Sharing the kinetic energy among the terms of the potential 0.25√r + r^(3/2) + r⁶

In the continuum in three dimensions, H = −∇² + V(r) (ħ = 1, mass ½), with V(r) = 0.25√r + r^(3/2) + r⁶. Bound the lowest level E for ℓ = 1 and ℓ = 3 by splitting H into three one-term problems. Errors, in brackets, are relative to the kinetic energy.

Bounds are rounded outwards (lower ones down, upper ones up), and the scaled levels ε are rounded down. Errors come from the printed numbers.

Give each term a share x of T = −∇². The lowest level of a sum is at least the sum of the lowest levels, which by scaling are 0.25^(4/5) x^(1/5) ε for 0.25√r, x^(3/7) ε for r^(3/2) and x^(3/4) ε for r⁶. Each ε is the level for coefficients of unit size. It depends on λ, where the centrifugal term is (λ² − ¼)/r². Validated node counts bound ε from below. The best shares make ⟨T⟩ equal in the pieces' own ground states. Next, λ²/r² can have its own shares y, so that a piece's kinetic part is proportional to x(−d²/dr² − 1/(4r²)) + yλ²/r², and its own λ is λ√(y/x). The best y make the pieces agree on ⟨1/r²⟩ too. Moments are uncertified, as is a piece's slack, which is its energy in the true state minus its lowest level. Errors are measured from the middle of the true level's interval.

For ℓ = 1, λ = 1.5, and the true level has 9.6745 < E < 9.6746, ⟨T⟩ ≈ 6.55 and ⟨1/r²⟩ ≈ 1.58. With ε = 2.30049, 4.25082 and 8.46549, equal shares give 0.609 + 2.655 + 3.714, or E ≥ 6.97 (41%), and ⟨T⟩ ≈ 0.366, 3.41 and 8.36. Shares 0.00905, 0.107 and 0.88395 give 0.2961 + 1.6312 + 7.7174, or E ≥ 9.644 (0.47%), with ⟨T⟩ ≈ 6.54, 6.53 and 6.55, and ⟨1/r²⟩ ≈ 1.89, 1.78 and 1.56. With both kinds of share:
term | x | y | own λ | ε | level | ⟨1/r²⟩ | share of slack
0.25√r | 0.0051 | 0.0125 | 2.3483 | 2.60802 | 0.2993 | 1.59 | 10%
r^(3/2) | 0.076 | 0.135 | 1.9992 | 4.98554 | 1.6522 | 1.58 | 82%
r⁶ | 0.9189 | 0.8525 | 1.4448 | 8.21662 | 7.7116 | 1.59 | 8%
This sums to E ≥ 9.663 (0.18%), so y removes 62% of the error. The radial function r exp(−½(r/b)²) has ⟨H⟩ ≈ 2.5/b² + 0.302473√b + 1.91769b^(3/2) + 39.375b⁶. At b = 0.609 that is 6.741 + 0.236 + 0.911 + 2.009, so E ≤ 9.90 (3.4%). The radial function r exp(−½(r/b)^2.6) has ⟨H⟩ ≈ 4.03501/b² + 0.271787√b + 1.37062b^(3/2) + 8.32792b⁶. At b = 0.784 that is 6.5647 + 0.2407 + 0.9515 + 1.9339, so E ≤ 9.691 (0.25%).

For ℓ = 3, λ = 3.5, and the true level has 20.46703 < E < 20.46704, ⟨T⟩ ≈ 14.4 and ⟨1/r²⟩ ≈ 0.857. With ε = 2.95445, 7.10007 and 18.9027, equal shares give 0.78 + 4.43 + 8.29, or E ≥ 13.5 (48%), and ⟨T⟩ ≈ 0.469, 5.70 and 18.7. Shares 0.0046, 0.0656 and 0.9298 give 0.3322 + 2.2091 + 17.8985, or E ≥ 20.439 (0.19%), with ⟨T⟩ ≈ 14.4, 14.4 and 14.4, and ⟨1/r²⟩ ≈ 0.960, 0.929 and 0.852. With both kinds of share:
term | x | y | own λ | ε | level | ⟨1/r²⟩
0.25√r | 0.0021 | 0.00561 | 5.7206 | 3.49019 | 0.33546 | 0.857
r^(3/2) | 0.039 | 0.0767 | 4.9083 | 8.99169 | 2.23878 | 0.857
r⁶ | 0.9589 | 0.91769 | 3.4240 | 18.4593 | 17.88732 | 0.857
This sums to E ≥ 20.4615 (0.038%), so y removes 80% of the error. The radial function r³ exp(−½(r/b)^2.7) has ⟨H⟩ ≈ 8.68689/b² + 0.30525√b + 1.8817b^(3/2) + 20.6113b⁶. At b = 0.775 that is 14.4631 + 0.2687 + 1.2838 + 4.4660, so E ≤ 20.482 (0.10%).